A strict-correlation bound on the ground state of four electrons hopping on 9 sites of a simple cubic lattice

A finite lattice model has four spin-polarized electrons, at most one per site. The sites are A (2,0,0), B (2,1,0), C (1,0,1), D (2,0,1), E (3,0,1), F (0,1,1), G (1,1,1), H (2,1,1), J (3,1,1). The Coulomb pair energy 60/r is rounded to w = 60, 42, 35, 30, 27, 24, 20, 19 at squared distances r² = 1, 2, 3, 4, 5, 6, 9, 10. An attraction −w to E (−90 on the site itself) gives the rounded site energies v = A −42, B −35, C −30, D −60, E −90, F −19, G −27, H −42, J −60. With n_i counting the particles on site i, the Hamiltonian is Ĥ = T + Σ v_i n_i + W, where W is the total repulsion and T hops with amplitude −t = −15 along the bonds AB, AD, BH, CD, CG, DE, DH, EJ, FG, GH, HJ. E₀ is its lowest eigenvalue.

Bounds are rounded outwards (lower ones down, upper ones up). Gaps come from the printed numbers.

The pair energies are
   B  C  D  E  F  G  H  J
A 60 42 60 42 24 35 42 35
B    35 42 35 27 42 60 42
C       60 30 42 60 42 27
D          60 27 42 60 42
E             19 27 42 60
F                60 30 20
G                   60 30
H                      60

Upper bounds. Without hopping, the best configuration (list of occupied sites) is AEFJ, with repulsion 42 + 24 + 35 + 19 + 60 + 20 = 200 and site energy −211, so E₀ ≤ −11. A trial vector from diagonalizing 126 states gives E₀ ≤ −54.48, with ⟨n⟩ = A 0.48, B 0.24, C 0.10, D 0.30, E 0.91, F 0.75, G 0.22, H 0.25, J 0.76 (rounding makes them total 4.01). Gaps are relative to the 43.48 that hopping gains.

Lower bounds. For any potential u, Ĥ = (T + Σ (v_i + u_i) n_i) + (W − Σ u_i n_i). The first part describes free fermions, and is at least the sum of its lowest filled levels, which are rounded down here. The second is classical, and is at least its minimum over the 126 configurations.
1. Take u = 0. The filled levels sum to −104.28 − 75.84 − 64.07 − 50.74 = −294.93. The classical minimum is 188, at BCEF. So E₀ ≥ −106.93 (gap 121%).
2. Take u = −v, which leaves bare hopping. The filled levels sum to −41.50 − 19.84 − 15.00 − 11.60 = −87.94. The classical minimum is 200 − 211 = −11, at AEFJ. So E₀ ≥ −98.94 (gap 102%).
3. Take the mean field of the trial occupations, Σ_{j≠i} w_ij ⟨n_j⟩, rounded and shifted: u = (55, 70, 67, 93, 43, 0, 70, 93, 50). The filled levels sum to −55.36 − 22.92 − 8.68 − 3.16 = −90.12. The classical minimum is 240 − 283 = −43, at BDGJ. So E₀ ≥ −133.12 (gap 181%).
4. Maximize over u, which is Kohn–Sham theory with the strictly correlated functional, and round: u = (30, 31, 32, 62, 59, 0, 33, 52, 49). The filled levels sum to −48.50 − 31.66 − 26.73 − 14.01 = −120.90. The classical minimum is 199 − 141 = 58, at AEFH (tied with AEGJ, BCEJ, BDEF, BDFJ, CEFJ, DEFJ and DEGJ). So E₀ ≥ −62.90 (gap 19%).

Before u is rounded, mixtures of the free ground states and of the classical minima share one density, A 0.51, B 0.36, C 0.17, D 0.33, E 0.81, F 0.64, G 0.26, H 0.31, J 0.62 (uncertified; rounding makes them total 4.01). The determinant of the filled levels is itself a trial state, with energy at most −49.9. The gap of 8.42 has two sources: the trial vector lies 2.41 above step 4's sum of levels and 6.01 above its classical minimum. Eight of the vector's likeliest configurations are
configuration | repulsion W | Σu | W − Σu above its minimum | probability
AEFJ | 42 + 24 + 35 + 19 + 60 + 20 = 200 | 138 | 4 | 0.217
DEFJ | 60 + 27 + 42 + 19 + 60 + 20 = 228 | 170 | 0 | 0.112
BEFJ | 35 + 27 + 42 + 19 + 60 + 20 = 203 | 139 | 6 | 0.094
AEFH | 42 + 24 + 42 + 19 + 42 + 30 = 199 | 141 | 0 | 0.085
AEGJ | 42 + 35 + 35 + 27 + 60 + 30 = 229 | 171 | 0 | 0.078
DEFH | 60 + 27 + 60 + 19 + 42 + 30 = 238 | 173 | 7 | 0.039
EFHJ | 19 + 42 + 60 + 30 + 20 + 60 = 231 | 160 | 13 | 0.032
BEGJ | 35 + 42 + 42 + 27 + 60 + 30 = 236 | 172 | 6 | 0.031

Changing the hopping, with u optimized anew and each gap relative to that hopping's gain:
t | E₀ ≥, with u = 0 | E₀ ≥, best u | E₀ ≤ | gap
1 | −64.4 | −11.3428 | −11.3300 | 3.9%
3 | −67.0 | −14.033 | −13.808 | 8.0%
10 | −85.6 | −38.71 | −34.15 | 20%
15 | −107.0 | −62.90 | −54.48 | 19%
30 | −185.3 | −141.78 | −128.67 | 11%
100 | −587.3 | −544.88 | −527.07 | 3.5%